The scattering parameter of the tail 1/r⁶ − 1/r⁹ outside a hard core in two dimensions, |m| = 1, bounded by its Born series

In the continuum in two dimensions, H = −∇² + g v(r) (ħ = 1, mass ½), with v(r) = 1/r⁶ − 1/r⁹ outside a hard core at r = 1, where the wavefunction vanishes. At zero energy and |m| = 1 the radial function R approaches r − a/r. How tightly do N Born terms confine a at g = 1500 and g = −48, and what changes with v divided by r²?

Bounds are rounded outwards (lower ones down, upper ones up), as is the limit on the eigenvalues x, but coefficients in formulas go to the nearest. Percentages, except shares of μ, come from the printed numbers.

Expand r R = Σ(−g)ⁿfₙ from the free solution f₀ = r² − 1. Later orders are bounded and solve −fₙ₊₁″ + fₙ₊₁′/r = v fₙ with fₙ₊₁(1) = 0. Then a = 1 + m₀g − m₁g² + m₂g³ − …, with mₙ = fₙ₊₁(∞).

v f₀ = 1/r⁴ − 1/r⁶ − 1/r⁷ + 1/r⁹
f₁ = 89/1260 − 1/(8r²) + 1/(24r⁴) + 1/(35r⁵) − 1/(63r⁷)
m₀ = 89/1260 ≈ 0.07063492
v f₁ = 89/(1260r⁶) − 1/(8r⁸) − 89/(1260r⁹) + 1/(24r¹⁰) + 43/(280r¹¹) − 29/(504r¹³) − 1/(35r¹⁴) + 1/(63r¹⁶)
f₂ = 71581/90810720 − 89/(30240r⁴) + 1/(384r⁶) + 89/(79380r⁷) − 1/(1920r⁸) − 43/(27720r⁹) + 29/(72072r¹¹) + 1/(5880r¹²) − 1/(14112r¹⁴)
m₁ = 71581/90810720 ≈ 0.0007882439
m₂ ≈ 0.00001225367, m₃ ≈ 1.986734×10⁻⁷, m₄ ≈ 3.247165×10⁻⁹, m₅ ≈ 5.316386×10⁻¹¹, m₆ ≈ 8.707542×10⁻¹³

These are moments of a positive measure μ on the eigenvalues x of the Birman–Schwinger kernel K = √v (−∇²)⁻¹ √v, and a − 1 = ∫ g dμ/(1 + gx). Here Tr K = 13/504 ≈ 0.025794 and Tr K² = 3719/12972960 ≈ 0.00028667, which exceeds each x², so 0 < x < 1/59. For g > −59, Jensen's inequality for dμ shows that 1 + (89g/1260)/(1 + 71581g/6414408) is below a for repulsion and above it for attraction. For x dμ it gives a ≤ 1 + 89g/1260 − 0.000788244g²/(1 + 0.0155455g). For (1 − 59x)dμ, whose mean is (m₁ − 59m₂)/(m₀ − 59m₁) ≈ 0.00270541, it gives a ≥ 1 + 0.0287114g/(1 + 0.00270541g) + 0.0419235g/(1 + g/59). With m₀m₂ − m₁² ≈ 2.4421×10⁻⁷, m₀m₃ − m₁m₂ ≈ 4.3744×10⁻⁹ and m₁m₃ − m₂² ≈ 6.4507×10⁻¹², the two-point Gauss rule sharpens the first formula to 1 + (89g/1260 + 0.000477009g²)/(1 + 0.0179126g + 0.0000264148g²). Decimals are shown rounded, while these formulas, the Born sums and the bounds use unrounded ones. The tables use such rules for N moments, fixing nodes at the ends of the range as needed (Radau, Lobatto), and gaps are relative to a − 1 as found by direct integration.

At g = 1500 the series diverges, its radius being below m₀/m₁ ≈ 89.61:
N | Born sum | lower | upper | gap
1 | 107.0 | 5.0 | 107.0 | 557%
2 | −1667 | 6.9 | 39.9 | 180%
3 | 39690 | 11.8 | 34.1 | 122%
4 | −966100 | 14.5 | 29.2 | 80%
5 | 2.369×10⁷ | 15.0 | 22.0 | 38%
6 | −5.819×10⁸ | 18.35 | 21.7 | 18%
7 | 1.430×10¹⁰ | 18.43 | 19.66 | 6.7%
Direct integration (uncertified) gives 19.31, so the upper bound has 67% of the slack at N = 4.

At g = −48 the sector has no bound state, since 48 < 59:
N | Born sum | lower | upper | gap
1 | −2.390 | −17.2 | −2.3 | 130%
2 | −4.207 | −12.2 | −6.3 | 51%
3 | −5.562 | −11.38 | −9.54 | 16%
4 | −6.616 | −11.06 | −10.397 | 5.8%
5 | −7.444 | −10.69 | −10.4807 | 1.8%
6 | −8.094 | −10.504 | −10.48547 | 0.16%
7 | −8.605 | −10.48642 | −10.4856593 | 0.0066%
Direct integration (uncertified) gives −10.4856647, so the four-term sum misses by 34% and the Gauss rule by 0.77%.

With v divided by r²:
v f₀ = 1/r⁶ − 1/r⁸ − 1/r⁹ + 1/r¹¹
f₁ = 167/11088 − 1/(24r⁴) + 1/(48r⁶) + 1/(63r⁷) − 1/(99r⁹)
m₀ = 167/11088 ≈ 0.01506133
m₁ ≈ 0.00008513662, m₂ ≈ 5.878528×10⁻⁷, m₃ ≈ 4.167394×10⁻⁹
Now Tr K = 17/1584 ≈ 0.010732 and Tr K² = 8903/165876480 ≈ 0.000053672, so 0 < x < 1/136. For g > −136, 1 + 0.00436771g/(1 + 0.00148981g) + 0.0106936g/(1 + g/136) ≤ a ≤ 1 + 167g/11088 − 0.0000851366g²/(1 + 0.00690482g). At g = 1500 that is 4.35 ≤ a ≤ 6.73, around the integrated 5.18, a gap of 57% instead of 122%. The Gauss rule 1 + (167g/11088 + 0.0000341711g²)/(1 + 0.00792146g + 5.74674×10⁻⁶ g²) gives a ≥ 4.85. Numerically, the largest x is 1/140.2 instead of 1/61.05, and its share of μ 76% instead of 64%.